Sums of squares for a spin-½ chain of period two with YXY, ZXX and ZZ terms

Each cell n ∈ ℤ has two spins ½, with Pauli matrices (Xₙ, Yₙ, Zₙ) and (X′ₙ, Y′ₙ, Z′ₙ), and

H = Σₙ [Y′ₙXₙ₊₁Y′ₙ₊₁ − 2 ZₙX′ₙXₙ₊₁ − 0.5 Z′ₙZₙ₊₁].

Bound the ground-state energy per cell, e, by writing H as a constant plus squares.

Bounds are rounded outwards (lower ones down, upper ones up), but values after ≈ are rounded to the nearest. Gaps come from the printed numbers.

Term by term, e ≥ −3.5. Anticommuting terms do better, with a term shared among its translates where that helps: (Y′₁X₂Y′₂ − 0.5Z′₂Z₃)² = 1.25 and (−Z₁X′₁X₂ − Z₂X′₂X₃)² = 2, so e ≥ −√1.25 − √2 ≥ −2.533.

A square A†A has a nonnegative mean, and a Pauli string's lies in [−1, 1]. Write ≃ for equality once summed over translates.
A = 9 − 6Z₁X′₁X₂ + 3Y′₁X₂Y′₂ − 4Z₂X′₂X₃ has A†A = 142 − 108Z₁X′₁X₂ + 54Y′₁X₂Y′₂ − 72Z₂X′₂X₃ + 24Y′₁Y₂Z′₂X₃ ≃ 142 − 180Z₁X′₁X₂ + 54Y′₁X₂Y′₂ + 24Y′₁Y₂Z′₂X₃.
B = 3 − 3Z′₂Z₃ + 4Y′₁X₂Y′₂ + 2Z₂X′₂X₃ has B†B = 38 − 18Z′₂Z₃ + 24Y′₁X₂Y′₂ + 12Z₂X′₂X₃ + 12Z₂Y′₂Y₃ − 16Y′₁Y₂Z′₂X₃ ≃ 38 − 18Z′₁Z₂ + 12Z₁X′₁X₂ + 12Z₁Y′₁Y₂ + 24Y′₁X₂Y′₂ − 16Y′₁Y₂Z′₂X₃.
C = Z₁Z′₁ + iX′₁Y₂ − iY′₁X₂ − Z₁Z₂ has C†C = 4 − 4Z′₁Z₂ − 4Z₁X′₁X₂ − 4Z₁Y′₁Y₂.
The summand of H is then ≃ (1/90) A†A + (1/60) B†B + (1/20) C†C − 217/90, so e ≥ −217/90 ≈ −2.4111.

Matrix-product states of bond dimension χ give e ≤ −1.991 (χ = 2), −2.163 (χ = 4) and −2.167 (χ = 8 to 32). From its unrounded means, the best has ⟨A†A⟩ = 12.4, ⟨B†B⟩ = 5.368 and ⟨C†C⟩ = 0.32. With their weights these contribute 0.138 + 0.089 + 0.016 = 0.243, which up to rounding is its excess over −217/90. The best product state found has −1.250, which puts the correlation energy at about 0.917. Gaps to −2.167 below are fractions of that.

A semidefinite program finds the best squares built from all strings, of limited length, in a window of sites (ordered 1, 1′, 2, …), with leftover terms of H bounded by their size:

most factors | most sites spanned | window | strings | e ≥ | gap | time
1 | 1 | 4 | 13 | −3.5 | 145% | 0.01 s
1 | 1 | 12 | 37 | −3.5 | 145% | 0.02 s
2 | 2 | 4 | 40 | −2.737 | 62% | 0.03 s
2 | 2 | 10 | 112 | −2.647 | 52% | 0.04 s
2 | 3 | 6 | 100 | −2.515 | 38% | 0.06 s
3 | 3 | 4 | 112 | −2.737 | 62% | 0.04 s
3 | 3 | 6 | 208 | −2.305 | 15% | 0.09 s
2 | 3 | 10 | 184 | −2.515 | 38% | 0.07 s
3 | 3 | 8 | 304 | −2.271 | 11% | 0.1 s
3 | 3 | 12 | 496 | −2.269 | 11% | 0.2 s
3 | 4 | 6 | 397 | −2.294 | 14% | 0.1 s
4 | 4 | 6 | 640 | −2.294 | 14% | 0.2 s
4 | 4 | 8 | 1024 | −2.233 | 7.2% | 0.4 s

So −2.233 ≤ e ≤ −2.167. The lower bound comes from the row (4, 4, 8), by a separate certificate that is not printed.

uncertified mean | best row's optimum | trial state
Y′ₙXₙ₊₁Y′ₙ₊₁ | −0.577 | −0.629
ZₙX′ₙXₙ₊₁ | 0.637 | 0.598
Z′ₙZₙ₊₁ | 0.763 | 0.685
ZₙY′ₙYₙ₊₁ | −0.441 | −0.364
Y′ₙYₙ₊₁Z′ₙ₊₁Xₙ₊₂ | 0.477 | 0.501